Sharing the kinetic energy among the terms of the potential 4 ln r + 0.5√r + r⁶ in four dimensions

In the continuum in four dimensions, H = −∇² + V(r) (ħ = 1, mass ½), with V(r) = 4 ln r + 0.5√r + r⁶. Bound the lowest level E for ℓ = 0, ℓ = 2 and ℓ = 4 by splitting H into three one-term problems. Errors, in brackets, are relative to the kinetic energy.

Bounds are rounded outwards (lower ones down, upper ones up), and the scaled levels ε are rounded down. Errors come from the printed numbers.

Give each term a share x of T = −∇². The lowest level of a sum is at least the sum of the lowest levels, which by scaling are 4[ε − ½ ln(4/x)] for 4 ln r, 0.5^(4/5) x^(1/5) ε for 0.5√r and x^(3/4) ε for r⁶. Each ε is the level for coefficients of unit size. It depends on λ, where the centrifugal term is (λ² − ¼)/r². Validated node counts bound ε from below. The best shares make ⟨T⟩ equal in the pieces' own ground states. Next, λ²/r² can have its own shares y, so that a piece's kinetic part is proportional to x(−d²/dr² − 1/(4r²)) + yλ²/r², and its own λ is λ√(y/x). The best y make the pieces agree on ⟨1/r²⟩ too. Moments are uncertified, as is a piece's slack, which is its energy in the true state minus its lowest level. Errors are measured from the middle of the true level's interval.

For ℓ = 0, λ = 1, and the true level has 5.8508 < E < 5.8509, ⟨T⟩ ≈ 5.41 and ⟨1/r²⟩ ≈ 2.64. With ε = 1.38618, 2.08626 and 6.29849, equal shares give 0.5749 + 0.9619 + 2.7631, or E ≥ 4.29 (29%), and ⟨T⟩ ≈ 6.00, 0.577 and 6.22. Shares 0.374, 0.0206 and 0.6054 give 0.805 + 0.551 + 4.323, or E ≥ 5.67 (3.3%), with ⟨T⟩ ≈ 5.35, 5.35 and 5.36, and ⟨1/r²⟩ ≈ 3.10, 2.96 and 2.34. With both kinds of share:
term | x | y | own λ | ε | level | ⟨1/r²⟩ | share of slack
4 ln r | 0.25 | 0.4977 | 1.4110 | 1.6002 | 0.8556 | 2.66 | 73%
0.5√r | 0.016 | 0.0253 | 1.2575 | 2.20044 | 0.5527 | 2.66 | 3%
r⁶ | 0.734 | 0.477 | 0.80614 | 5.51289 | 4.3717 | 2.66 | 24%
This sums to E ≥ 5.780 (1.3%), so y removes 61% of the error. The radial function exp(−½(r/b)²) has ⟨H⟩ ≈ 2/b² + 0.845569 + 4 ln b + 0.566502√b + 24b⁶. At b = 0.602 that is 5.5187 − 1.1844 + 0.4395 + 1.1423, so E ≤ 5.917 (1.2%). The radial function exp(−½(r/b)^2.3) has ⟨H⟩ ≈ 2.56709/b² + 0.415885 + 4 ln b + 0.535868√b + 10.3021b⁶. At b = 0.689 that is 5.4076 − 1.0742 + 0.4448 + 1.1022, so E ≤ 5.881 (0.56%).

For ℓ = 2, λ = 3, and the true level has 16.9240 < E < 16.9241, ⟨T⟩ ≈ 12.6 and ⟨1/r²⟩ ≈ 0.993. With ε = 2.15784, 2.81186 and 16.0508, equal shares give 3.662 + 1.296 + 7.041, or E ≥ 11.9 (40%), and ⟨T⟩ ≈ 6.00, 0.778 and 15.8. Shares 0.159, 0.0102 and 0.8308 give 2.181 + 0.645 + 13.968, or E ≥ 16.79 (1.1%), with ⟨T⟩ ≈ 12.6, 12.7 and 12.6, and ⟨1/r²⟩ ≈ 1.13, 1.11 and 0.969. With both kinds of share:
term | x | y | own λ | ε | level | ⟨1/r²⟩
4 ln r | 0.066 | 0.196 | 5.1698 | 2.61801 | 2.2633 | 0.997
0.5√r | 0.0052 | 0.0124 | 4.6327 | 3.24427 | 0.6509 | 0.995
r⁶ | 0.9288 | 0.7916 | 2.7696 | 14.7882 | 13.9913 | 0.994
This sums to E ≥ 16.905 (0.15%), so y removes 86% of the error. The radial function r² exp(−½(r/b)^2.6) has ⟨H⟩ ≈ 7.03404/b² + 1.46572 + 4 ln b + 0.604708√b + 20.2462b⁶. At b = 0.746 that is 12.6394 + 0.2936 + 0.5223 + 3.4896, so E ≤ 16.945 (0.17%).

For ℓ = 4, λ = 5, and the true level has 29.80468 < E < 29.80469, ⟨T⟩ ≈ 21.8 and ⟨1/r²⟩ ≈ 0.692. With ε = 2.58871, 3.33036 and 28.3157, equal shares give 5.39 + 1.54 + 12.42, or E ≥ 19.3 (48%), and ⟨T⟩ ≈ 6.00, 0.921 and 27.9. Shares 0.0918, 0.00639 and 0.90181 give 2.80597 + 0.69625 + 26.20376, or E ≥ 29.705 (0.46%), with ⟨T⟩ ≈ 21.8, 21.8 and 21.8, and ⟨1/r²⟩ ≈ 0.763, 0.752 and 0.685. With both kinds of share:
term | x | y | own λ | ε | level | ⟨1/r²⟩
4 ln r | 0.032 | 0.107 | 9.1430 | 3.13419 | 2.88013 | 0.694
0.5√r | 0.0028 | 0.00739 | 8.1229 | 3.95708 | 0.70143 | 0.692
r⁶ | 0.9652 | 0.88561 | 4.7894 | 26.9207 | 26.21497 | 0.692
This sums to E ≥ 29.7965 (0.038%), so y removes 92% of the error. The radial function r⁴ exp(−½(r/b)^2.7) has ⟨H⟩ ≈ 12.3459/b² + 2.03697 + 4 ln b + 0.647739√b + 36.1149b⁶. At b = 0.752 that is 21.8317 + 0.8969 + 0.5617 + 6.5312, so E ≤ 29.822 (0.079%).